Cutting planes from counting electrons and coupling spins: 5 electrons in 7 orbitals of Cr(NH)H₂⁻

Cr(NH)H₂⁻, trigonal planar at the metal. It lies in the yz plane. Bond lengths in Å: Cr–N 1.69. We keep 5 electrons in 7 localized ROHF/def2-SVP orbitals of the quartet, and freeze the other 30. Filled in the mean field: 1 = πx(Cr–N). Half filled: 2 = d(Cr), 3 = dxy(Cr), 4 = d′(Cr). Empty: 5 = πx*(Cr–N), 6 = outer hybrid(Cr), 7 = outer dxy(Cr). Outer orbitals lie beyond the valence shells.

H = Σ h_pq E_pq + ½ Σ (pq|rs)(E_pq E_rs − δ_qr E_ps), where E_pq = a_p†a_q + b_p†b_q, and a and b annihilate up and down electrons. Our bounds are for this finite model, defined by these rounded integrals, with h_pq = h_qp, (pq|rs) = (qp|rs) = (rs|pq) and all others zero. Repulsion integrals under 3 were replaced by their mean field. All energies are in millihartree.
h11 = −1697, h22 = −2414, h33 = −2458, h44 = −2333, h55 = −2208, h66 = −919, h77 = −895, h15 = −324, h24 = −20, h26 = −63, h37 = 347, h46 = 359
(11|11) = 522, (11|22) = 352, (11|33) = 346, (11|44) = 344, (11|55) = 406, (11|66) = 249, (11|77) = 280, (22|22) = 768, (22|33) = 743, (22|44) = 688, (22|55) = 659, (22|66) = 360, (22|77) = 437, (33|33) = 817, (33|44) = 725, (33|55) = 657, (33|66) = 372, (33|77) = 462, (44|44) = 744, (44|55) = 628, (44|66) = 376, (44|77) = 427, (55|55) = 643, (55|66) = 343, (55|77) = 401, (66|66) = 281, (66|77) = 296, (77|77) = 369
(12|12) = 7, (13|13) = 5, (14|14) = 5, (15|15) = 101, (16|16) = 4, (17|17) = 6, (23|23) = 25, (24|24) = 33, (25|25) = 16, (26|26) = 8, (27|27) = 8, (34|34) = 27, (35|35) = 26, (36|36) = 7, (37|37) = 79, (45|45) = 27, (46|46) = 61, (47|47) = 6, (56|56) = 6, (57|57) = 6, (67|67) = 15
(11|15) = −79, (11|24) = −9, (11|26) = 8, (11|37) = −28, (11|46) = −47, (22|15) = 142, (22|24) = 9, (22|26) = 31, (22|37) = −153, (22|46) = −138, (33|15) = 144, (33|24) = 26, (33|26) = 23, (33|37) = −177, (33|46) = −146, (44|15) = 129, (44|24) = 8, (44|26) = 26, (44|37) = −151, (44|46) = −152, (55|15) = 98, (55|24) = −4, (55|26) = 29, (55|37) = −128, (55|46) = −121, (66|15) = 43, (66|26) = 7, (66|37) = −36, (66|46) = −33, (77|15) = 61, (77|24) = 10, (77|26) = 5, (77|37) = −44, (77|46) = −48
(12|25) = 6, (12|45) = 3, (13|35) = 10, (14|45) = 8, (15|24) = 3, (15|26) = 7, (15|37) = −42, (15|46) = −32, (23|27) = −4, (23|34) = −9, (23|36) = 3, (23|67) = −7, (24|26) = −11, (24|37) = −8, (25|45) = 5, (26|37) = −11, (26|46) = −10, (27|36) = −4, (27|67) = −4, (34|36) = −8, (34|47) = −8, (34|67) = 10, (35|57) = −7, (36|47) = 6, (37|46) = 56, (45|56) = −7

How far can a lower bound on the energy E of the lowest quartet be raised by linear inequalities that can be derived by hand, with no new matrix conditions? The variational 2-RDM (two-electron reduced density matrix) lower bound, or bootstrap, is a semidefinite program. Its unknowns are the one- and two-body moments (expectation values), and it minimizes ⟨H⟩ under conditions that the true state meets. The moments that it finds, the minimizer, need not be those of any state. They can be taken real, and averaged over spin rotations and the changes of orbitals' signs that leave H unchanged. For an open shell, averaging over rotations makes the program smaller but the bound weaker. We start with the sum rules ⟨N⟩ = 5, ⟨E_pq N⟩ = 5⟨E_pq⟩ and ⟨S²⟩ = 15/4, and with ⟨O†O⟩ ≥ 0 for every O that removes two electrons (the P condition), adds two (Q) or moves one (G). At each step we try several further conditions, and keep the cheapest that gains at least three quarters as much as the best.

For orbital 1, say, n1 = E11, m1 = 2 − n1, q1 = n1 − 1, S1 is its spin, and z1, s1 and d1 project on zero, single and double occupation. A configuration lists the number of electrons in each orbital. The upper bound comes from a truncated configuration-interaction (CI) trial state, here CI in the configurations 2111000, 1111100, 0111200, 1110110, 1101101, 2100011, 2110010, 0110210, 0101201, 2101001, 1011110 and 1100111, at −5967.530. Its main configurations, with their weights rounded down, are 2111000 91.6%, 1111100 4.6%, 0111200 2.4%, 1110110 0.41%, 1101101 0.38%, 2100011 0.08%. We build several such states with the help of full CI, which is affordable here, and pick one with a small error. Full CI also guides the search, by showing how much is left to gain. Numbers are computed in floating point unless they are called proved. Proved bounds are rounded outwards. Unproved energies and gains can be off by 1 in their last digit, as we round them so that they add up. Working uses the printed numbers, an expectation value given without working uses the unrounded moments, and a 0 may be a small number rounded.

Step 1. P, Q and G give −5973.940, which leaves a gap of 6.410. We show a few of the moments, rounded, in units of 10⁻⁴. We mostly pick ones that differ a lot from the trial state's, or that a test below depends on.
moment | meaning | trial state | minimizer
d5 | πx*(Cr–N) doubly occupied | 259 | 416
m1n5 | holes in πx(Cr–N) times electrons in πx*(Cr–N) | 1587 | 2075
m1n6 | holes in πx(Cr–N) times electrons in outer hybrid(Cr) | 57 | 128
m1q2 | holes in πx(Cr–N) times excess electrons in d(Cr) | −2 | −580
q2n5 | excess electrons in d(Cr) times electrons in πx*(Cr–N) | −2 | −597
S4·S5 | spin correlation of d′(Cr) and πx*(Cr–N) | 116 | 270
E51² | a pair from πx(Cr–N) to πx*(Cr–N) | −3038 | −3669
Against the trial state, the minimizer changes the terms of H that move no electrons by +13.43. Among the others, it saves most on moving a pair from πx(Cr–N) to πx*(Cr–N) (−6.38), then an electron from πx(Cr–N) to πx*(Cr–N) (−3.51), then two electrons from dxy(Cr) and d′(Cr) to outer hybrid(Cr) and outer dxy(Cr) (−3.36).

To find the numbered tests, we scan thousands of simple inequalities at the minimizer, and pick a few that it breaks, favouring short ones with a large estimated gain.

(1) X = n5 + n6 − m1, the electrons in πx(Cr–N), πx*(Cr–N) and outer hybrid(Cr) less 2, takes integer values, so X² ≥ X.
⟨X⟩ = ⟨n5 + n6 − m1⟩ = 1389 + 104 − 1205 = 288
⟨X²⟩ = ⟨m1 + n5 + n6 + 2 z1 + 2 d5 + 2 d6 − 2 m1n5 − 2 m1n6 + 2 n5n6⟩ = 1205 + 1389 + 104 + 2(379) + 2(416) + 2(3) − 2(2075) − 2(128) + 2(104) = 96
⟨½X(X − 1)⟩ = ½(96) − ½(288) = −96, which is impossible. The trial state gives 0.

(2) The spin of d′(Cr) can couple to πx*(Cr–N) only while that holds one electron, and S4·S5 is −¾ in a singlet and ¼ in a triplet. So S4·S5 ≤ ¼ s5.
⟨¼ s5 − S4·S5⟩ = ¼(556) − 270 = −131, which is impossible. The trial state gives 22. Mixing in 131/153 ≈ 86% of the trial state would repair it, so alone it can close at most that much of the gap.

(3) An odd number of electrons in πx*(Cr–N) and outer dxy(Cr) leaves a net spin. With Y = 2 q2 + n5 + n7 − 1 and T = S5 − S7, Y + 2Tz is odd, so its square is at least 1, and averaging over rotations gives 3Y² + 4T² ≥ 3.
⟨Y²⟩ = ⟨5 − 4 q2 − n5 − n7 − 4 s2 + 2 d5 + 2 d7 + 4 q2n5 + 4 q2n7 + 2 n5n7⟩ = 50000 − 4(−213) − 1389 − 86 − 4(9776) + 2(416) + 2(4) + 4(−597) + 4(−61) + 2(74) = 8629
⟨T²⟩ = ⟨¾ s5 + ¾ s7 − 2 S5·S7⟩ = ¾(556) + ¾(79) − 2(1) ≈ 474
⟨3Y² + 4T² − 3⟩ = 3(8629) + 4(474) − 30000 = −2217, which is impossible. The trial state gives 272.

A triangle inequality says that the probabilities of an occupation pattern on three spin orbitals and of its opposite have a nonnegative sum.
A condition's cost is its number of Lagrange multipliers: one for an equation or inequality, and r(r + 1)/2 for each spin block with r rows, which makes 3724 for P, Q and G. Its gain is the rise in the bound when we add it and solve again.
condition | cost | gain
(1) alone | 1 | 0.350
(2) alone | 1 | 0.293
(3) alone | 1 | 0.250
(1) for every choice of orbitals | 35 | 0.423
(2) for every choice of orbitals | 42 | 0.421
(3) for every choice of orbitals | 105 | 0.352
all triangle inequalities | 728 | 0.352
We keep (1) alone, and the gap falls to 6.060.

Step 2.
moment | meaning | trial state | minimizer
d5 | πx*(Cr–N) doubly occupied | 259 | 453
m1q2 | holes in πx(Cr–N) times excess electrons in d(Cr) | −2 | −521
q2n5 | excess electrons in d(Cr) times electrons in πx*(Cr–N) | −2 | −558
E21² | a pair from πx(Cr–N) to d(Cr) | 0 | −37
E51² | a pair from πx(Cr–N) to πx*(Cr–N) | −3038 | −3685

(4) An orbital that is empty or doubly occupied acts as a spin ½ (Anderson's pseudospin), which adding a pair flips. W = ¼[(n1 − 1)(n2 − 1) − (E12² + E21²)] is a product of the pseudospins of πx(Cr–N) and d(Cr). It is ¼ or −¾ if neither is singly occupied, and otherwise 0. So W ≤ ¼(1 − s2).
⟨¼(1 − s2) − W⟩ = ⟨¼ − ¼ q2 − ¼ s2 + ¼ m1q2 + ½ E21²⟩ = 2500 − ¼(−141) − ¼(9802) + ¼(−521) + ½(−37) = −64, which is impossible. The trial state gives 0.5.

(5) An odd number of electrons in πx*(Cr–N) and outer hybrid(Cr) leaves a net spin. With Y = 2 q2 + n5 + n6 − 1 and T = S5 − S6, Y + 2Tz is odd, so 3Y² + 4T² ≥ 3.
⟨Y²⟩ = ⟨5 − 4 q2 − n5 − n6 − 4 s2 + 2 d5 + 2 d6 + 4 q2n5 + 4 q2n6 + 2 n5n6⟩ = 50000 − 4(−141) − 1308 − 111 − 4(9802) + 2(453) + 2(4) + 4(−558) + 4(−81) + 2(140) = 8575
⟨T²⟩ = ⟨¾ s5 + ¾ s6 − 2 S5·S6⟩ = ¾(402) + ¾(104) − 2(−7) = 393.5
⟨3Y² + 4T² − 3⟩ = 3(8575) + 4(393.5) − 30000 = −2701, which is impossible. The trial state gives 277.

(6) W = S1·S5 − 3 S4·S5 vanishes unless πx*(Cr–N) has an unpaired electron. If only orbital 1 has one too, W ≥ −¾, and if only 4 has, W ≥ −¾. If both have, W is −½ in the quartet and ½ ± ½√13 in the doublets. So, rounding down, W ≥ −(11/8) s5.
⟨(11/8) s5 + S1·S5 − 3 S4·S5⟩ = (11/8)(402) + (−232) − 3(242) ≈ −405, which is impossible. The trial state gives 257. So alone it can close at most 405/662 ≈ 61% of the gap.

condition | cost | gain
(4) alone | 1 | 0.130
(5) alone | 1 | 0.339
(6) alone | 1 | 0.208
(4) for every choice of orbitals | 42 | 0.259
(2) for every choice of orbitals | 42 | 0.423
(5) for every choice of orbitals | 105 | 0.430
(6) for every choice of orbitals | 210 | 0.214
all triangle inequalities | 728 | 0.348
We keep (5) alone, and the gap falls to 5.721.

Step 3.
moment | meaning | trial state | minimizer
d5 | πx*(Cr–N) doubly occupied | 259 | 436
q2 | excess electrons in d(Cr) | −2 | −192
s2 | d(Cr) singly occupied | 9998 | 9754
q4n5 | excess electrons in d′(Cr) times electrons in πx*(Cr–N) | −55 | 72
E51² | a pair from πx(Cr–N) to πx*(Cr–N) | −3038 | −3612

(7) The spin of d(Cr) can couple to πx*(Cr–N) only while that holds one electron. So S2·S5 ≤ ¼ s5.
⟨¼ s5 − S2·S5⟩ = ¼(430) − 179 = −71.5, which is impossible. The trial state gives 12.2. So alone it can close at most 71.5/83.7 ≈ 85% of the gap.

(8) While πx*(Cr–N) holds one electron, the other orbitals have spin 1 or 2, to make 3/2 in all. Then S5·S = ½(S² + S5² − (S − S5)²) is 5/4 or −¾. So S5·S ≤ (5/4) s5.
⟨S5·S⟩ = ⟨¾ s5 + S1·S5 + S2·S5 + S3·S5 + S4·S5 + S5·S6 + S5·S7⟩ = ¾(430) + (−237) + 179 + 152 + 245 + (−10) + 3 = 654.5
⟨(5/4) s5 − S5·S⟩ = (5/4)(430) − 654.5 = −117, which is impossible. The trial state gives 61. So alone it can close at most 117/178 ≈ 66% of the gap.

(9) W = ¼[(n4 − 1)(n5 − 1) − (E45² + E54²)] is a product of the pseudospins of d′(Cr) and πx*(Cr–N). It is ¼ or −¾ if neither is singly occupied, and otherwise 0. So W ≤ ¼(1 − s4).
⟨¼(1 − s4) − W⟩ = ⟨¼ + ¼ q4 − ¼ s4 − ¼ q4n5 + ½ E54²⟩ = 2500 + ¼(−73) − ¼(9897) − ¼(72) + ½(−50) = −35.5, which is impossible. The trial state gives 13.7. So alone it can close at most 35.5/49.2 ≈ 72% of the gap.

condition | cost | gain
(7) alone | 1 | 0.095
(8) alone | 1 | 0.119
(9) alone | 1 | 0.038
(8) for every choice of orbitals | 7 | 0.159
(7) for every choice of orbitals | 42 | 0.355
(9) for every choice of orbitals | 42 | 0.103
(2) for every choice of orbitals | 42 | 0.355
all triangle inequalities | 728 | 0.014
The last addition has cut the gain of all triangle inequalities from 0.348 to 0.014. We keep (7) for every choice of orbitals, and the gap falls to 5.366.

Step 4.
moment | meaning | trial state | minimizer
s2 | d(Cr) singly occupied | 9998 | 9784
m1n5 | holes in πx(Cr–N) times electrons in πx*(Cr–N) | 1587 | 1915
m1q4 | holes in πx(Cr–N) times excess electrons in d′(Cr) | −55 | 25
q3n5 | excess electrons in dxy(Cr) times electrons in πx*(Cr–N) | −50 | 101
E51 | an electron from πx(Cr–N) to πx*(Cr–N) | 1671 | 1817
Against the trial state, the minimizer changes the terms of H that move no electrons by +12.53. Among the others, it saves most on moving an electron from πx(Cr–N) to πx*(Cr–N) (−3.98), then a pair from πx(Cr–N) to πx*(Cr–N) (−3.97), then two electrons from dxy(Cr) and d′(Cr) to outer hybrid(Cr) and outer dxy(Cr) (−3.67).

(10) X = n5 + n7 − m1, the electrons in πx(Cr–N), πx*(Cr–N) and outer dxy(Cr) less 2, takes integer values, so X² ≥ X.
⟨X⟩ = ⟨n5 + n7 − m1⟩ = 1291 + 84 − 1232 = 143
⟨X²⟩ = ⟨m1 + n5 + n7 + 2 z1 + 2 d5 + 2 d7 − 2 m1n5 − 2 m1n7 + 2 n5n7⟩ = 1232 + 1291 + 84 + 2(344) + 2(340) + 2(4) − 2(1915) − 2(93) + 2(64) = 95
⟨½X(X − 1)⟩ = ½(95) − ½(143) = −24, which is impossible. The trial state gives 0.

(11) W = ¼[(n3 − 1)(n5 − 1) − (E35² + E53²)] is a product of the pseudospins of dxy(Cr) and πx*(Cr–N). It is ¼ or −¾ if neither is singly occupied, and otherwise 0. So W ≤ ¼(1 − s3).
⟨¼(1 − s3) − W⟩ = ⟨¼ + ¼ q3 − ¼ s3 − ¼ q3n5 + ½ E53²⟩ = 2500 + ¼(−15) − ¼(9934) − ¼(101) + ½(−36) = −30.5, which is impossible. The trial state gives 12.6. So alone it can close at most 30.5/43.1 ≈ 71% of the gap.

(12) An odd number of electrons in πx(Cr–N) and outer hybrid(Cr) leaves a net spin. With Y = m1 − 2 q4 − n6 − 1 and T = S1 + S6, Y + 2Tz is odd, so 3Y² + 4T² ≥ 3.
⟨Y²⟩ = ⟨5 − m1 + 4 q4 + 3 n6 + 2 z1 − 4 s4 + 2 d6 − 4 m1q4 − 2 m1n6 + 4 q4n6⟩ = 50000 − 1232 + 4(−69) + 3(116) + 2(344) − 4(9917) + 2(4) − 4(25) − 2(150) + 4(−82) = 9140
⟨T²⟩ = ⟨¾ s1 + ¾ s6 + 2 S1·S6⟩ = ¾(544) + ¾(108) + 2(−12) = 465
⟨3Y² + 4T² − 3⟩ = 3(9140) + 4(465) − 30000 = −720, which is impossible. The trial state gives 267. So alone it can close at most 720/987 ≈ 73% of the gap.

condition | cost | gain
(10) alone | 1 | 0.045
(11) alone | 1 | 0.047
(12) alone | 1 | 0.036
(10), (11) and (12) | 3 | 0.139
(8) for every choice of orbitals | 7 | 0.005
(10) for every choice of orbitals | 35 | 0.045
(11) for every choice of orbitals | 42 | 0.056
(2) for every choice of orbitals | 42 | 0.000
(12) for every choice of orbitals | 105 | 0.086
all triangle inequalities | 728 | 0.025
We keep (10), (11) and (12), and the gap falls to 5.227.

In one more step we solve with 4 conditions, but the one that we would keep narrows the gap by under 1%. We stop without it.

Erdahl's T1 condition is ⟨O†O + OO†⟩ ≥ 0 for any sum O of products of three annihilators. The three-body terms cancel. T2 is like T1, but for products of a creator followed by two annihilators. T2′ extends T2 by letting each of its two squares add its own single annihilators, on any of the same orbitals, to O.
These four additions cost 47, and close 18% of the gap. Leaving out each addition in turn would lose 0.062, 0.158, 0.310 and 0.139. For comparison, P, Q and G would leave 2.524 with all of T1 at a cost of 6958, or 0.745 with all of T2′ at a cost of 74781. On top of all of T2′, our inequalities would add next to nothing.

For the member of the multiplet with Sz = S, which S₊ annihilates, instead of the average over rotations, P, Q and G alone would cost 10675 and leave an energy gap of 0.948.

For the conditions that we kept, the Lagrange multipliers write H as a constant plus terms with nonnegative expectation values (a sum-of-squares certificate, too long to print). Rounding them and the trial state, checking in exact arithmetic and rounding the result outwards proves −5972.758 ≤ E ≤ −5967.530.
Evaluating the certificate in the trial state shows where the remaining gap is, rounded so as to add up: 1.690 in P, 0.429 in Q, 2.893 in G, 0.043 in (5), 0.113 in (7) for every choice of orbitals and 0.059 in (10), (11) and (12). The other condition has under 0.001. Full CI gives −5967.764, so 0.234 of the gap is the trial state's own error.